Bounds from closed walks for the Hubbard model on the dimerized chain at n = 1

Spin-½ electrons move on an infinite one-dimensional lattice with sites A and B in each cell. Each cell's bonds, with the far end's cell offset in brackets, are of two types:
  α (strong): A–B, with t = 1
  β (weak): B–A(1), with t = 0.7
Each site has two bonds.

  H = −Σ_bonds t T_ij + Σ_sites U d_i,

with T_ij = Σ_σ (c†_iσ c_jσ + h.c.), n_i = n_i↑ + n_i↓ and d_i = n_i↑ n_i↓. Here U = 3. There is n = 1 electron per site, and e is the ground-state energy per site. What do closed walks prove about e and ⟨d⟩?

Bounds are rounded outwards (lower ones down, upper ones up), and quadrature weights so that they add up to 1. Gaps come from the printed bounds, as does the percentage after “at least”, which is rounded down.

The Langer–Mattis bound. The lattice is bipartite, with A on one side and B on the other, so averaging over particle–hole conjugation makes every ⟨n_iσ⟩ = ½. Then b_iσ = (2n_i,−σ − 1)c_iσ has {b, b†} = 1 and ⟨{c, b†}⟩ = 0, so c and b obey Pauli's principle as two orbitals would. Since d = (c†b + b†c)/4 + n_σ/2, H is quadratic in them apart from U/4 per site, and a level ε of the hopping matrix gives the block [[ε, 0.375], [0.375, 0]] for each spin. Filling the negative levels gives
  e ≥ 0.75 − avg √(ε² + 0.5625),
where avg is the mean over that matrix's spectrum. The Fermi sea in a staggered magnetic field ±Δ has ⟨d_i⟩ = ¼ − m_i², m_i being its staggered shift of ⟨n_i↑⟩. With |U|m² ≥ 2Δm − Δ²/|U|,
  e ≤ 0.75 + Δ²/3 − avg √(ε² + Δ²).

At wave number k the levels solve ε² − 1.49 − 1.4 cos k = 0. Let w count the walks of j steps to each site, weighted by the product of their t. Then Σw², averaged over the start, is M_2j = avg ε^2j.
  From A (and likewise B), by j:
    1: 1 on B; 0.7 on B(−1). Σw² = 1.49.
    2: 1.49 on A; 0.7 on A(−1), A(1). Σw² = 3.2001.
    3: 1.98 on B; 1.743 on B(−1); 0.7 on B(1); 0.49 on B(−2). Σw² = 7.688549.
    4: 3.2001 on A; 2.086 on A(−1), A(1); 0.49 on A(−2), A(2). Σw² ≈ 19.424.
    5: 4.6603 on B; 4.32607 on B(−1); 2.429 on B(1); 1.9502 on B(−2); 0.49 on B(2); 0.343 on B(−3). Σw² ≈ 50.494.
Carried on to j = 6, this gives M_2 = 1.49, M_4 = 3.2001, M_6 = 7.688549, M_8 ≈ 19.424, M_10 ≈ 50.494 and M_12 ≈ 133.72. Numbers marked ≈ are rounded from exact fractions, which the later steps use.

In x = ε², the square root has negative even derivatives and positive odd ones. So Gauss's quadrature overestimates its mean, and Radau's, with an extra node at x = 0, underestimates it.
  One Gauss node, at M_2: e ≥ 0.75 − √(1.49 + 0.5625) ≥ −0.6827.
  One Radau node, at M_4/M_2 ≈ 2.1477 with weight M_2²/M_4 ≈ 0.69376, and Δ = 1.1: 0.75 + 121/300 − (0.30624) × 1.1 − (0.69376)√(2.1477 + 1.21) gives e ≤ −0.4547.
More nodes are zeros of the orthogonal polynomials P_(j+1) = εP_j − a_j P_(j−1), with a_j = 1.49, 98/149, 12401/14900, 7301/12401, ≈0.90126, ≈0.54369. An equation with ≈ has rounded coefficients, and the nodes solve the exact one. Each sum is of weight × square root, and its bound is certified from unrounded values.
  Gauss, to M_6: 10000x² − 29800x + 12401 = 0 at 0.50005 and 2.47995; 0.50000 × 1.03080 + 0.50000 × 1.74426 ≈ 1.38753, so e ≥ −0.6376.
  Radau, to M_8, Δ = 1.04: x² − 3.5687x + 2.5046 ≈ 0 at 0.96010 and 2.60865; 0.15461 × 1.04000 + 0.43391 × 1.42888 + 0.41148 × 1.92100 ≈ 1.57125, so e ≤ −0.4607.
  Gauss, to M_10: x³ − 4.47x² + 5.1903x − 1.1176 ≈ 0 at 0.27756, 1.49000 and 2.70244; 0.33334 × 0.91655 + 0.33333 × 1.43265 + 0.33333 × 1.80691 ≈ 1.38537, so e ≥ −0.6354.
  Radau, to M_12, Δ = 1.04: x³ − 5.0137x² + 7.1306x − 2.4793 ≈ 0 at 0.51509, 1.75336 and 2.74523; 0.08491 × 1.04000 + 0.32658 × 1.26360 + 0.29621 × 1.68373 + 0.29230 × 1.95623 ≈ 1.57152, so e ≤ −0.4609.
Walks of 16 steps give −0.6353 ≤ e ≤ −0.4609, and of 24 or 32 steps give −0.6352 ≤ e ≤ −0.4609, in <0.1 s. By Radau's rule the lower formula is at most −0.6351.

Anderson's bound instead spreads one cell of H − μN over equivalent terms of an operator h on the sites A0 B0 A1 B1 A2 B2, numbered from 1, and takes its lowest level over all particle numbers. Sites are named by position, so B1 is site B of cell 1. The best weights, at μ = 1.59, round to
  h = −0.24(T_12 + T_56)/2 − 0.76 T_34 − 0.7(T_23 + T_45)/2 + 0.09(d_1 + d_6)/2 + 1.47(d_2 + d_5)/2 + 4.44(d_3 + d_4)/2 − 0.1(n_1 + n_6)/2 − 0.8(n_2 + n_5)/2 − 2.28(n_3 + n_4)/2.
With 0, 1, 2, … electrons the lowest levels are about 0.00, −1.98, −3.31, −3.80, −4.18, −4.28, −4.379, −4.338, −4.29, −3.98, −3.55, −2.28, −0.36. The proved minimum gives e ≥ [−4.3788 + 1.59 × 2]/2 = −0.5994.
Below, U varies, and the best bounds' gap is relative to |upper bound|.
U | Langer–Mattis | cluster | upper bound | gap
0.75 | −0.9594 | −0.9835 | −0.9389 | 2.2%
1.5 | −0.8270 | −0.8315 | −0.7515 | 10%
3 | −0.6352 | −0.5994 | −0.4609 | 30%
6 | −0.4164 | −0.3551 | −0.2435 | 46%
12 | −0.2353 | −0.1880 | −0.1235 | 52%
The cluster is better at U = 3, 6 and 12. At large U the two formulas tend to −2.98/|U| and −1.49/|U|.

At U = 3, a matrix-product state of bond dimension 100 improves the upper bound to −0.5828, so at least 69% of the gap between the two 32-step bounds lies on the upper side. Thus −0.5994 ≤ e ≤ −0.5828. The lower bound comes from the cluster, as worked above. Since e is concave in U with slope ⟨d⟩, the chord to U = 6 gives ⟨d⟩ ≥ (−0.3551 + 0.5828)/3 ≥ 0.075, and that to U = 1.5 gives ⟨d⟩ ≤ (−0.5828 + 0.8270)/1.5 ≤ 0.163. Uncertified, the lower formula's slope is 0.103, and the best trial state has 0.117.